When does a Dirac level dive? Critical couplings of the softened Coulomb field (r + 0.04)/(r² + 0.04r + 0.0016)

In the continuum in three dimensions (ħ = c = 1, unit mass), the radial Dirac equations are G′ + κG/r = (1 + E − V)F and F′ − κF/r = (1 − E + V)G. Here V = −ζf, with f = (r + 0.04)/(r² + 0.04r + 0.0016). For κ = −1, 1 and −2, bound the ζ at which the lowest level reaches the lower continuum, E = −1. Errors are relative to that ζ.

Bounds are rounded outwards (lower ones down, upper ones up). Errors come from the printed numbers.

At E = −1, eliminating F leaves the form ∫[(G′ + κG/r)²/(ζf) + (2 − ζf)G²] dr, which is positive until the level dives. Completing the square with any y(r) gives ζ ≥ inf L, where L = (2 + y′ − 2κy/r)/((1 + y²)f). Setting the form to zero for a trial G, with averages in G², gives ζ ≤ (1 + √(1 + PK))/P, with P = ⟨f⟩ and K = ⟨(G′/G + κ/r)²/f⟩. From a simple start, and with coefficients from convex optimization, each step adds the term that does best and can be rounded and proved in interval arithmetic, with near ties going to the shorter formula. A few of the others, picked by rank, are compared with it, using unrounded and uncertified optima. The tables give L at a few radii, the lower bound's error, and the time to round and prove it. Errors are measured from the middle of a validated node count's interval.

Take κ = −1.
1. With y = 0.9, L = (2 + 1.8/r)/(1.81f) ≥ 1.22, tightest at r ≈ 0.13.
2. Adding 1/(0.2 + r) removes 90% of the error. That gain would be 96% as large with ln(1 + 50r) and 54% with r e^(−20r). With y = 1.76 − 0.319/(0.2 + r), y′ + 2y/r = 3.52/r − 1.595(2 + 5r)/(r(1 + 5r)²) and L ≥ 1.449, tightest at r ≈ 0.060 and 0.34.
3. Adding ln(1 + 50r) removes 46% of the error. That gain would be 91% as large with r e^(−20r) and 31% with √r. With y = 0.6 − 0.12/(0.2 + r) + 0.272 ln(1 + 50r), y′ + 2y/r = 1.2/r − 0.6(2 + 5r)/(r(1 + 5r)²) + 0.544(ln(1 + 50r)/r + 25/(1 + 50r)) and L ≥ 1.461, tightest at r ≈ 0.070 and 0.28.
4. Adding 1/(0.01 + r) removes 89% of the error. That gain would be 80% as large with r/(0.02 + r) and 15% with r/(0.05 + r). With y = −1.15 + 0.158/(0.2 + r) + 0.7064 ln(1 + 50r) + 0.00493/(0.01 + r), y′ + 2y/r = −2.3/r + 0.79(2 + 5r)/(r(1 + 5r)²) + 1.4128(ln(1 + 50r)/r + 25/(1 + 50r)) + 0.986(1 + 50r)/(r(1 + 100r)²) and L ≥ 1.4733, tightest at r ≈ 0.019, 0.12 and 0.44.
A node count gives 1.47489 < ζ < 1.47490.
step | L(0.02) | L(0.068) | L(0.16) | L(0.39) | L(1) | error | time
1 | 2.37 | 1.30 | 1.23 | 1.44 | 2.10 | 17% | 20 ms
2 | 1.686 | 1.450 | 1.466 | 1.452 | 1.614 | 1.8% | 80 ms
3 | 1.568 | 1.462 | 1.466 | 1.467 | 1.587 | 0.94% | 0.1 s
4 | 1.4735 | 1.4743 | 1.4735 | 1.4734 | 1.4873 | 0.11% | 0.4 s
G = r e^(−6.9r) has P ≈ 5.96248 and K = ⟨6.9²/f⟩ ≈ 10.7249, so ζ ≤ 1.520 (3.1%). G = r² e^(−12r^(1/3)) has P ≈ 5.40563 and K = ⟨(1/r − 4/r^(2/3))²/f⟩ ≈ 8.86542, so ζ ≤ 1.4790 (0.28%).

Take κ = 1.
1. With y = −0.9, L = (2 + 1.8/r)/(1.81f) ≥ 1.22, tightest at r ≈ 0.13.
2. Adding 1/√r removes 88% of the error. That gain would be 92% as large with r/(0.05 + r). With y = 0.5 − 0.488/√r, y′ − 2y/r = −1/r + 1.22/r^(3/2) and L ≥ 1.609, tightest at r ≈ 0.058 and 0.31.
3. Adding e^(−10r) removes 55% of the error. That gain would be 94% as large with r e^(−5r). With y = 0.9 − 0.703/√r + 0.823e^(−10r), y′ − 2y/r = −1.8/r + 1.7575/r^(3/2) − 1.646(1/r + 5)e^(−10r) and L ≥ 1.637, tightest at r ≈ 0.038 and 0.23.
A node count gives 1.65993 < ζ < 1.65994.
step | L(0.02) | L(0.057) | L(0.13) | L(0.31) | L(0.9) | error | time
1 | 2.37 | 1.36 | 1.22 | 1.36 | 1.99 | 27% | 10 ms
2 | 1.843 | 1.609 | 1.640 | 1.610 | 2.090 | 3.1% | 60 ms
3 | 1.709 | 1.653 | 1.655 | 1.640 | 1.809 | 1.4% | 0.1 s
G = r² e^(−10r) has P ≈ 4.70927 and K = ⟨(3/r − 10)²/f⟩ ≈ 11.3473, so ζ ≤ 1.78 (7.2%). G = r³ e^(−16r^(1/3)) has P ≈ 4.41595 and K = ⟨(4/r − 16/(3r^(2/3)))²/f⟩ ≈ 8.94463, so ζ ≤ 1.6676 (0.46%).

Take κ = −2.
1. With y = 0.9, L = (2 + 3.6/r)/(1.81f) ≥ 2.27, tightest at r ≈ 0.16.
2. Adding ln(1 + 50r) removes 95% of the error. That gain would be 97% as large with 1/(0.2 + r). The constant drops out. With y = 0.389 ln(1 + 50r), y′ + 4y/r = 1.556 ln(1 + 50r)/r + 19.45/(1 + 50r) and L ≥ 2.478, tightest at r ≈ 0.22.
3. Adding r/(0.0004 + r²) removes 61% of the error. That gain would be 81% as large with r/√(0.0001 + r²). With y = 0.3895 ln(1 + 50r) − 0.0019r/(0.0004 + r²), y′ + 4y/r = 0.779(2 ln(1 + 50r)/r + 25/(1 + 50r)) − 23.75(1 + 1500r²)/(1 + 2500r²)² and L ≥ 2.4845, tightest at r ≈ 0.10 and 0.31.
A node count gives 2.48858 < ζ < 2.48859.
step | L(0.04) | L(0.097) | L(0.2) | L(0.4) | L(1) | error | time
1 | 3.05 | 2.35 | 2.28 | 2.45 | 3.10 | 8.8% | 20 ms
2 | 2.599 | 2.485 | 2.478 | 2.481 | 2.549 | 0.43% | 40 ms
3 | 2.5027 | 2.4848 | 2.4856 | 2.4859 | 2.5498 | 0.16% | 0.1 s
G = r² e^(−11r) has P ≈ 5.13141 and K = ⟨11²/f⟩ ≈ 28.3381, so ζ ≤ 2.553 (2.6%). G = r³ e^(−16r^(1/3)) has P ≈ 4.41595 and K = ⟨(1/r − 16/(3r^(2/3)))²/f⟩ ≈ 22.4259, so ζ ≤ 2.4914 (0.11%).

The local and trial bounds alone prove that κ = −1 dives before κ = 1, and prove that κ = 1 dives before κ = −2. With ζ = Z/137, they put the critical charge for κ = −1 between 201.8 and 202.7.